Ground-state phase diagram of the hard-core lattice gas on the Shastry–Sutherland lattice

The infinite Shastry–Sutherland lattice has sites (1,−2), (−2,−1), (2,1), (−1,2), repeated with periods (6,0) and (0,6), with metric R² = x² + y². Each site has an occupation n = 0 or 1, and H = Σ V nᵢnⱼ − Σ μ nᵢ, counting each pair once, with couplings labelled by symmetry class. No two particles may form a pair of class 1, 2, 3 or 4.

class | R² | example | pairs per site
1 | 8 | (4,−1) to (2,1) | 1/2
2 | 10 | (2,1) to (−1,2) | 2
3 | 20 | (−2,−1) to (2,1) | 1
4 | 32 | (1,−2) to (5,2) | 1/2
6 | 36 | (−4,1) to (2,1) | 2
7 | 58 | (−5,−2) to (2,1) | 2

Bound the ground-state energy per site, E₀, for all real V₆, V₇ and μ.

With spatial averages θ = ⟨n⟩ and P = ⟨nᵢnⱼ⟩, the energy per site is E = −μθ + 2V₆P₆ + 2V₇P₇. An inequality that holds in every state of a small cluster can be averaged over all the cluster's symmetry images. That makes it a linear constraint on these moments in any configuration, periodic or not. Below, a, b, c, … are the values on a cluster's sites, in order, and brackets give the classes of their pairs.

On the triangle a (1,−2), b (2,1), c (8,1) [ab excluded; bc in class 6; ac in 7], the integer N = a+b−c has ⟨N⟩ = θ and ⟨N²⟩ = 3θ − 2P₆ − 2P₇, so N(N−1) ≥ 0 gives L₁ = θ − P₆ − P₇ ≥ 0.
On the triangle a (1,−2), b (5,2), c (−2,5) [ab excluded; ac, bc in 7], (a+b−c)(a+b−c−1) ≥ 0 gives L₂ = θ − 2P₇ ≥ 0.
On a (1,−2), b (2,1), c (−1,2), d (5,2), e (1,4), f (−2,5) [ab, ac, ad, bc, bd, be, bf, ce, cf, de, ef excluded; ae, cd in 6; af, df in 7], N = a+b+c+d+e+f has ⟨N⟩ = 6θ and ⟨N²⟩ = 6θ + 4P₆ + 4P₇, so (N−1)(N−2) ≥ 0 gives L₃ = 1 − 6θ + 2P₆ + 2P₇ ≥ 0.
On a (2,−5), b (1,−2), c (−2,−1), d (4,−1), e (2,1), f (8,1), g (−1,2), k (5,2), l (1,4), m (4,5), add these lines, whose means follow the arrows:
  −(c + g + l + m) − 2(a + f) − 3(b + d + e + k) → −20θ
  2(ae + cd + dm + ef) + bl + gk → 10P₆
  2(ag + ak + bf + fl) + bm + ck → 10P₇
  dg + dl − (cl + gm) → 0, in a further class 5, with R² = 34
  af − cm → 0, in a further class 9, with R² = 72
Over 43 allowed states the least sum is −3, so L₄ = 3 − 20θ + 10P₆ + 10P₇ ≥ 0.

These, with the obvious P₆ ≥ 0 and P₇ ≥ 0, enclose a polytope with 6 vertices. As E is linear, its least value at a vertex bounds E₀ from below.

vertex | k with Lₖ = 0 | θ | P₆ | P₇ | E
I | 1, 3 | 1/4 | 1/4 | 0 | (2V₆ − μ)/4
II | 1, 2 | 0 | 0 | 0 | 0
III | 1, 2, 3 | 1/4 | 1/8 | 1/8 | (V₆ + V₇ − μ)/4
IV | 3, 4 | 1/5 | 1/10 | 0 | (V₆ − μ)/5
V | 2, 3, 4 | 1/5 | 0 | 1/10 | (V₇ − μ)/5
VI | 4 | 3/20 | 0 | 0 | −3μ/20

Periodic structures realize these:
I: particles only where x + y ≡ 1 mod 3 (4-site cell).
II: the empty lattice.
III: particles only where y ≡ 4, 11 mod 12 (8-site cell).
IV: particles only where y ≡ 0 mod 5 (20-site cell).
V: particles only where 4x + 3y ≡ 1, 17, 20, 28 mod 30 (20-site cell).
VI: particles only where 3x + 2y ≡ 2, 10, 11 mod 30 (20-site cell).

As all 6 are realized, the bound is always exact. A realized vertex is a ground state wherever no adjacent vertex (in brackets) is lower:
I: μ ≥ 2V₆ (II), V₇ ≥ V₆ (III), μ ≥ 6V₆ (IV).
II: 2V₆ ≥ μ (I), V₆ + V₇ ≥ μ (III), V₇ ≥ μ (V), μ ≤ 0 (VI).
III: V₆ ≥ V₇ (I), μ ≥ V₆ + V₇ (II), μ ≥ 5V₆ + V₇ (V).
IV: 6V₆ ≥ μ (I), V₇ ≥ V₆ (V), μ ≥ 4V₆ (VI).
V: μ ≥ V₇ (II), 5V₆ + V₇ ≥ μ (III), V₆ ≥ V₇ (IV), μ ≥ 4V₇ (VI).
VI: μ ≥ 0 (II), 4V₆ ≥ μ (IV), 4V₇ ≥ μ (V).

The last table starts from the box in which each moment has its own range, and admits the Lₖ by cluster size. It counts the region's vertices and those that a structure realizes. The searches whose results were kept took 0.06 s, with candidate clusters and inequalities already listed.

inequalities | vertices | realized | relative volume
none | 8 | 1 | 842
up to 3 sites | 5 | 1 | 105
up to 6 sites | 5 | 4 | 1.02
up to 10 sites | 6 | 6 | 1.00